A trapped atom with Weyl spin–orbit coupling

A spin-½ particle in three continuum dimensions has H = ½p² + ½r² + 1.5σ·p, with Pauli matrices σ and ħ = m = 1. Enclose E, the second level of total angular momentum J = 5/2.

Bounds, including intermediate ones, are rounded outwards (lower ones down, upper ones up). Relative gaps and percentages come from the printed numbers.

The oscillator states (n, ℓ) in this sector have ℓ = 2 or 3, and energy 2n + ℓ + 3/2. The term in σ·p joins (n, 2) to (n, 3), with the squared element 2.25(n + 7/2), and (n, 3) to (n + 1, 2), with 2.25(n + 1). The sector is a chain with energies aᵢ and bonds bᵢ from i to i + 1:
i | n, ℓ | aᵢ | bᵢ²
0 | 0, 2 | 3.5 | 7.875
1 | 0, 3 | 4.5 | 2.25
2 | 1, 2 | 5.5 | 81/8
3 | 1, 3 | 6.5 | 4.5
4 | 2, 2 | 7.5 | 99/8
5 | 2, 3 | 8.5 | 6.75
6 | 3, 2 | 9.5 | 14.625
7 | 3, 3 | 10.5 | 9
8 | 4, 2 | 11.5 | 16.875
9 | 4, 3 | 12.5 | 11.25
10 | 5, 2 | 13.5 | 19.125
11 | 5, 3 | 14.5 | 13.5
12 | 6, 2 | 15.5 | 21.375
13 | 6, 3 | 16.5 | 15.75

Cutting the chain gives upper bounds. For lower bounds, Cauchy–Schwarz trades each bond b of the tail for shifts −w and −b²/w of its two sites. If the tail then stays above ε, there are at most as many levels below ε as negative pivots dᵢ = aᵢ − ε − bᵢ²/dᵢ₊₁.

Keep 6 sites, with w alternating between 1.4 and 2.2 from b₅ on. Site 6 becomes 9.5 − 2.2 − 6.75/1.4 ≥ 2.478, and site 7 becomes 10.5 − 1.4 − 14.625/2.2 ≥ 2.452. Every two sites these rise by 0.39 and 0.98. At ε = 2.225:
  d₅ = 6.275 − 1.4 ≈ 4.875
  d₄ = 5.275 − (99/8)/4.875 ≈ 2.736538
  d₃ = 4.275 − 4.5/2.736538 ≈ 2.630587
  d₂ = 3.275 − (81/8)/2.630587 ≈ −0.57395
  d₁ = 2.275 + 2.25/0.57395 ≈ 6.1952
  d₀ = 1.275 − 7.875/6.1952 ≈ 0.0039
With one negative pivot, E ≥ 2.225. The plain cut at ε = 2.325 has
  d₅ = 6.175
  d₄ = 5.175 − (99/8)/6.175 ≈ 3.17095
  d₃ = 4.175 − 4.5/3.17095 ≈ 2.75587
  d₂ = 3.175 − (81/8)/2.75587 ≈ −0.49898
  d₁ = 2.175 + 2.25/0.49898 ≈ 6.6842
  d₀ = 1.175 − 7.875/6.6842 ≈ −0.0032
With two negative pivots, E ≤ 2.325.

Keep 12 sites, with w alternating between 1.2 and 1.7 from b₁₁ on. Site 12 becomes 15.5 − 1.7 − 13.5/1.2 ≥ 2.5500000, and site 13 becomes 16.5 − 1.2 − 21.375/1.7 ≥ 2.7264705. Every two sites these rise by 0.13 and 0.68. At ε = 2.2351164:
  d₁₁ = 12.2648836 − 1.2 ≈ 11.0648836
  d₁₀ = 11.2648836 − 19.125/11.0648836 ≈ 9.5364425
  d₉ = 10.2648836 − 11.25/9.5364425 ≈ 9.0851984
  d₈ = 9.2648836 − 16.875/9.0851984 ≈ 7.4074668
  d₇ = 8.2648836 − 9/7.4074668 ≈ 7.04989334
  d₆ = 7.2648836 − 14.625/7.04989334 ≈ 5.19038413
  d₅ = 6.2648836 − 6.75/5.19038413 ≈ 4.964401819
  d₄ = 5.2648836 − (99/8)/4.964401819 ≈ 2.772136145
  d₃ = 4.2648836 − 4.5/2.772136145 ≈ 2.641586704
  d₂ = 3.2648836 − (81/8)/2.641586704 ≈ −0.56803999
  d₁ = 2.2648836 + 2.25/0.56803999 ≈ 6.2258723
  d₀ = 1.2648836 − 7.875/6.2258723 ≈ 0.00000061
With one negative pivot, E ≥ 2.2351164. The plain cut at ε = 2.2351211 has
  d₁₁ = 12.2648789
  d₁₀ = 11.2648789 − 19.125/12.2648789 ≈ 9.70554838
  d₉ = 10.2648789 − 11.25/9.70554838 ≈ 9.105748106
  d₈ = 9.2648789 − 16.875/9.105748106 ≈ 7.4116539037
  d₇ = 8.2648789 − 9/7.4116539037 ≈ 7.050575032
  d₆ = 7.2648789 − 14.625/7.050575032 ≈ 5.190580005
  d₅ = 6.2648789 − 6.75/5.190580005 ≈ 4.964446194
  d₄ = 5.2648789 − (99/8)/4.964446194 ≈ 2.772153727
  d₃ = 4.2648789 − 4.5/2.772153727 ≈ 2.641592299
  d₂ = 3.2648789 − (81/8)/2.641592299 ≈ −0.568036574
  d₁ = 2.2648789 + 2.25/0.568036574 ≈ 6.22589145
  d₀ = 1.2648789 − 7.875/6.22589145 ≈ −0.00000020
With two negative pivots, E ≤ 2.2351211.

In exact arithmetic, with gaps relative to the oscillator energy 1:
sites | first w | lower | upper | relative gap | seconds
2 | 1.6 | 1.2 | 6.9 | 5.7 | 0.03
3 | 3.5 | 1.6 | 5.1 | 3.5 | 0.03
4 | 1.8 | 2.15 | 2.90 | 0.75 | 0.03
5 | 2.6 | 2.21 | 2.55 | 0.34 | 0.03
6 | 1.4 | 2.225 | 2.325 | 0.10 | 0.03
8 | 1.3 | 2.2345 | 2.2416 | 0.0071 | 0.03
10 | 1.2 | 2.23511 | 2.23535 | 2.4e-4 | 0.03
12 | 1.2 | 2.2351164 | 2.2351211 | 4.7e-6 | 0.04
15 | 1.6 | 2.2351166613 | 2.2351166678 | 6.5e-9 | 0.04

The eigenstate's weights on sites 0 to 11 are about 0.14951, 0.03037, 0.21181, 0.30733, 0.17996, 0.09037, 0.02264, 0.00666, 0.00109, 2.2e-4, 2.8e-5 and 4.3e-6 (uncertified). Second-order perturbation theory from site 1 gives 4.5 + 7.875/1 − 2.25/1 ≈ 10.125, which is above the best upper bound by 789% of 1.

The lowest level at four values of J:
J | without σ·p | lower | upper
1/2 | 1.5 | −0.31786 | −0.31785
3/2 | 2.5 | 0.18053 | 0.18054
5/2 | 3.5 | 0.76552 | 0.76553
7/2 | 4.5 | 1.40324 | 1.40325
Of these, J = 1/2 is the lowest.